Tangent bounds for a 3D quantum dot with 17 electrons (12 up, 5 down) at coupling 1/2

In the 3D continuum and in oscillator units, 17 electrons (12 up, 5 down) have H = Σ (pᵢ² + rᵢ²)/2 + Σ 1/(2rᵢⱼ), with 136 pairs. Bound the lowest energy E.

Final and intermediate bounds are rounded outwards (lower ones down, upper ones up), with their coefficients rounded in the safe direction. Gaps come from the printed bounds.

1. No repulsion. The shells hold 1, 3, 6, 2 up and 1, 3, 1 down, with 26 quanta in all, so E ≥ 26 + 51/2 = 51.5.

2. One tangent. 1/r is convex in r², so 1/r ≥ 3/(2d) − r²/(2d³) for any d > 0, which leaves a solvable oscillator. The sum of rᵢⱼ² is the particle number times the sum of squared distances from the centre of mass, so only the relative modes soften, to a frequency Ω. Here Ω² = 1 − 8.5/d³ and the constant is 102/d. Filling shells, the relative modes give at least 50Ω. At and near the optimized d:
d = 2.5: Ω = √(1 − 8.5/2.5³) ≥ 0.6752 and E ≥ 3/2 + 50·0.6752 + 102/2.5 = 76.06
d = 2.8: Ω = √(1 − 8.5/2.8³) ≥ 0.7828 and E ≥ 3/2 + 50·0.7828 + 102/2.8 ≥ 77.06
d = 3.5: Ω = √(1 − 8.5/3.5³) ≥ 0.8954 and E ≥ 3/2 + 50·0.8954 + 102/3.5 ≥ 75.41

3. A tangent for each kind of pair. Take d = 2.7 for the 60 ↑↓ pairs, 2.9 for the 66 ↑↑ pairs and 2.7 for the ten ↓↓ pairs.
The ↑ and ↓ clouds oscillate against each other at √(1 − 8.5/2.7³) ≥ 0.7537.
Within ↑ there are at least 75/2 quanta with zero-point motion, at √(1 − 6/2.9³ − 2.5/2.7³) ≥ 0.7918.
Within ↓ there are at least 11 quanta with zero-point motion, at √(1 − 2.5/2.7³ − 6/2.7³) ≥ 0.7537.
E ≥ 3/2 + (3/2)·0.7537 + (75/2)·0.7918 + 11·0.7537 + 45/2.7 + 49.5/2.9 + 7.5/2.7 ≥ 77.12.

4. Onsager's smearing. Smear each electron over a ball of radius 0.39R, which can only lower the repulsion, and add an opposite ball of charge 17 and radius R at their centre of mass. The field's energy is positive, a ball's own is 0.6Q²/radius, and the big one's potential at a distance s is at least 17(3R² − s²)/(2R³). So Σ 1/rᵢⱼ ≥ C/R − Σ rᵢⱼ²/(2R³), with C = 1.5·17² − 0.3·17²·0.39² − 0.6·17² − 0.6·17/0.39 ≥ 220.7, where step 2 had 204.
R = 2.7: Ω = √(1 − 8.5/2.7³) ≥ 0.7537 and E ≥ 3/2 + 50·0.7537 + 110.35/2.7 ≥ 80.05

5. A determinant. Fill the unit oscillator's orbitals, labelled by Cartesian quanta: (0,0,0) (1,0,0) (0,1,0) (0,0,1) (2,0,0) (1,1,0) (1,0,1) (0,2,0) (0,1,1) (0,0,2) (1,2,0) (1,1,1) for spin up; (0,0,0) (1,0,0) (0,1,0) (0,0,1) (1,0,1) for spin down. The pair distribution follows from the form factors ⟨a|e^(ik·r)|b⟩, quoted without e^(−x/2), where x = k²/2. Each mode contributes the Laguerre polynomial Lₙ(y) on the diagonal, and the squared modulus (m!/n!)y^(n−m)[Lₘ^(n−m)(y)]² between m < n quanta, with y half the square of that component of k.
Averaged over directions, the square of the diagonal form factors' sum is 289 − 884x/3 + 109.2x² − 1913x³/105 + 463x⁴/315 − 197x⁵/3465 + 67x⁶/60060.
Exchange removes the sum of all squared moduli, 12 + 5.8x² − 20x³/21 + 19x⁴/70 − x⁵/693 + 67x⁶/60060 (spin up) and 5 + 19x²/15 + 2x³/105 + x⁴/105 (spin down).
Halving the rest, Σ⟨e^(ik·rᵢⱼ)⟩ = (136 − 442x/3 + 766x²/15 − 121x³/14 + 107x⁴/180 − 32x⁵/1155)e^(−x). By Fourier transformation, xʲe^(−x) adds to ⟨rˢ⟩ the Gaussian's value times (−s/2)(1 − s/2)…(j − 1 − s/2).
In Σ⟨1/rᵢⱼ⟩ the powers of x count as 1, 1/2, 3/4, 15/8, … times √(2/π), which gives (136 − 221/3 + 38.3 − 1815/112 + 749/192 − 9/11)·√(2/π) ≤ 69.824.
No particle can lose a quantum, so the centre of mass is in its ground state, and the relative motion has the oscillator energy 26 + 24 = 50, half of it kinetic.

6. The upper bound. Stretching only the relative coordinates by t gives ⟨H⟩ ≤ 3/2 + 25/t² + 25t² + 34.912/t. At t = 1.16, E ≤ 83.82.

Result: 80.05 ≤ E ≤ 83.82. Relative to the trial energy's rise above step 1, 32.32, the gaps are 20.9% (one tangent), 20.7% (tangents by spin) and 11.7% (Onsager). The trial state's pairs have an rms distance of 1.16·√(17·50/136) ≈ 2.90 and a mean 1/r of 0.443, where step 2's tangent at d = 2.8 credits them with 0.344.

The smearing and the same determinant at other couplings, with gaps relative to the upper bound's rise above 103/2:
Coupling 0.1: 57.529 ≤ 3/2 + 50·√(1 − 1.7/2.5³) + 22.07/2.5 ≤ E ≤ 3/2 + 25(1.034² + 1/1.034²) + 6.9824/1.034 ≤ 58.365, a gap of 12.2%
Coupling 0.3: 69.091 ≤ 3/2 + 50·√(1 − 5.1/2.6³) + 66.21/2.6 ≤ E ≤ 3/2 + 25(1.1² + 1/1.1²) + 20.9472/1.1 ≤ 71.455, a gap of 11.8%
Coupling 0.75: 93.11 ≤ 3/2 + 50·√(1 − 12.75/2.9³) + 165.525/2.9 ≤ E ≤ 3/2 + 25(1.23² + 1/1.23²) + 52.368/1.23 ≤ 98.43, a gap of 11.3%
Coupling 1.25: 117.37 ≤ 3/2 + 50·√(1 − 21.25/3.17³) + 275.875/3.17 ≤ E ≤ 3/2 + 25(1.35² + 1/1.35²) + 87.28/1.35 ≤ 125.44, a gap of 10.9%
Coupling 2.5: 170.68 ≤ 3/2 + 50·√(1 − 42.5/3.7³) + 551.75/3.7 ≤ E ≤ 3/2 + 25(1.6² + 1/1.6²) + 174.56/1.6 ≤ 184.37, a gap of 10.3%